Pairing of 4 active electrons in levels of a ring: quasi-spin bounds

The model keeps seven levels (m=0, m=±1, m=±2, m=±3, m=±4, m=±5, m=±6) at ε = 0, 1, 4, 9, 16, 25, 36 (in model units), with room for Ω = 1, 2, 2, 2, 2, 2, 2 time-reversed pairs. All 4 electrons are paired (seniority 0). With p_j pairs in level j, and S₊ = Σ S_j₊ creating a pair in any state,
H = 2 p₂ + 8 p₃ + 18 p₄ + 32 p₅ + 50 p₆ + 72 p₇ − G S₊S₋, G = 4.
Bound the lowest energy E in this sector.

Bounds are rounded outwards (lower ones down, upper ones up), and the terms that go into them to the safe side. Gaps come from the printed numbers, unless stated otherwise.

The levels are quasi-spins 1/2, 1, 1, 1, 1, 1, 1, with S_j₊S_j₋ = p_j(Ω_j − p_j + 1). The Fermi sea p = (1, 1, 0, 0, 0, 0, 0) gives E ≤ 2 − 4·(1·1 + 1·2) = −10. The total quasi-spin is ≤ 13/2, so its Casimir gives S₊S₋ ≤ 2·12 = 24 and E ≥ 2 − 4·24 = −94. The state φ that attains 24 fills each level to 2/13, and has energy (2/13)·364 − 96 ≤ −40.0.

Schur complement. The state φ draws 2 of 13 places without replacement, so its energy variance is (2·11/12)·[18200/13 − (364/13)²] ≤ 1129.34. Orthogonal to φ the quasi-spin is ≤ 11/2, so S₊S₋ ≤ 1·11 and H ≥ 2 − 4·11 = −42. The lower root of (−40 − E)(−42 − E) = 1129.34 gives E ≥ −74.7.

Cauchy–Schwarz. With weights w = 0.1216, 0.2294, 0.1957, 0.1572, 0.1233, 0.0965, 0.0763 of sum 1, S₊S₋ ≤ Σ S_j₊S_j₋/w_j, so H ≥ Σ f_j(p_j) with convex f_j:
f₁ = −(4/0.1216) p(2 − p), increments −32.9
f₂ = 2 p − (4/0.2294) p(3 − p), increments −32.9, 2.0
f₃ = 8 p − (4/0.1957) p(3 − p), increments −32.9, 8.0
f₄ = 18 p − (4/0.1572) p(3 − p), increments −32.9, 18.0
f₅ = 32 p − (4/0.1233) p(3 − p), increments −32.9, 32.0
f₆ = 50 p − (4/0.0965) p(3 − p), increments −32.9, 50.0
f₇ = 72 p − (4/0.0763) p(3 − p), increments −32.8, 72.0
The 2 smallest increments end at −32.9 (next: −32.9) and give p = (1, 0, 0, 0, 0, 1, 0), so E ≥ −32.9 + 0 + 0 + 0 + 0 − 32.91 + 0 ≥ −65.9.

Two-level pieces. Write H as a sum of six pieces, each with one step of the spectrum and a share of G, so that E is at least the sum of their minima. With q pairs above level k, a piece is tridiagonal in q, for two quasi-spins that Perron–Frobenius makes maximal.
k | piece | quasi-spins | q | lowest ≥
1 | 2 q − 0.16 S₊S₋ | 1/2, 6 | 1 to 2 | −0.61
2 | 6 q − 0.64 S₊S₋ | 3/2, 5 | 0 to 2 | −7.97
3 | 10 q − 1 S₊S₋ | 5/2, 4 | 0 to 2 | −15.20
4 | 14 q − 1.08 S₊S₋ | 7/2, 3 | 0 to 2 | −18.25
5 | 18 q − 0.92 S₊S₋ | 9/2, 2 | 0 to 2 | −17.16
6 | 22 q − 0.2 S₊S₋ | 11/2, 1 | 0 to 2 | −4.07
Piece 1 has diagonal (−0.08, 0.48) and off-diagonal −0.16·(√22). Shifted by 0.61, its pivots are 0.530, 0.027 > 0.
Piece 2 has diagonal (−2.56, −2.32, 0.48) and off-diagonal −0.64·(√40, √54). Shifted by 7.97, its pivots are 5.41, 2.62, 0.013 > 0.
Piece 3 has diagonal (−8, −3, 6) and off-diagonal −1·(8, √70). Shifted by 15.20, its pivots are 7.20, 3.31, 0.059 > 0.
Summing all six, E ≥ −63.3.

Barta. No off-diagonal element of H is positive, so E is at least the least local energy Hψ/ψ of any ψ > 0. With the amplitude Π x_j^p_j on each placement of the 2 pairs, Hψ/ψ = Σ 2ε_j p_j − G[2 + (Σ p_j/x_j)(Σ (Ω_j − p_j) x_j)]. For x = 1, 0.9431, 0.8046, 0.6465, 0.507, 0.3969, 0.3136, the five lowest of the 27 fillings p and the highest are
(0, 0, 0, 0, 0, 0, 2): 144 − 4·(2 + 6.3776·7.5962) ≥ −57.79
(0, 0, 2, 0, 0, 0, 0): 16 − 4·(2 + 2.4858·6.6142) ≥ −57.77
(0, 0, 0, 2, 0, 0, 0): 36 − 4·(2 + 3.0936·6.9304) ≥ −57.76
(1, 1, 0, 0, 0, 0, 0): 2 − 4·(2 + 2.0604·6.2803) ≥ −57.76
(0, 0, 0, 0, 2, 0, 0): 64 − 4·(2 + 3.9448·7.2094) ≥ −57.76
(1, 0, 0, 0, 0, 0, 1): 72 − 4·(2 + 4.1888·6.9098) ≥ −51.78
So E ≥ −57.79.

The projected BCS state (S₁₊ + 0.95 S₂₊ + 0.81 S₃₊ + 0.65 S₄₊ + 0.5 S₅₊ + 0.39 S₆₊ + 0.3 S₇₊)²|0⟩/2! has a squared norm of about 15.7, the t² coefficient of (1 + t) (1 + 0.9025 t)² (1 + 0.6561 t)² (1 + 0.4225 t)² (1 + 0.25 t)² (1 + 0.1521 t)² (1 + 0.09 t)². It has ⟨p⟩ ≈ 0.316, 0.581, 0.443, 0.298, 0.182, 0.113, 0.0673 and, from unrounded values, Σ 2ε_j⟨p_j⟩ ≤ 26.3644 and ⟨S₊S₋⟩ ≥ 20.81249, so E ≤ 26.3644 − 4·20.81249 ≤ −56.885. Barta's least and greatest local energies Hψ/ψ for a converged ψ > 0 (27 components, 20 ms) give −56.894 ≤ E ≤ −56.893, with ⟨p⟩ ≈ 0.315, 0.578, 0.445, 0.297, 0.184, 0.112, 0.0686. That upper bound is a gain of 46.893 on the sea, of which this projected state misses 0.017%.

The column G = 4 gives the gap from each lower bound above to −56.893, as a share of that gain. The other two use their own gains, and retuned, unrounded bounds.
method | G = 1 | G = 4 | G = 16 | time
Casimir | 472% | 79% | 17% | <1 ms
Schur | 632% | 38% | 0.66% | <1 ms
Cauchy–Schwarz | 76% | 19% | 11% | 50 ms
two-level pieces | 104% | 14% | 0.98% | 0.2 s
Barta | 17% | 1.9% | 0.14% | 30 ms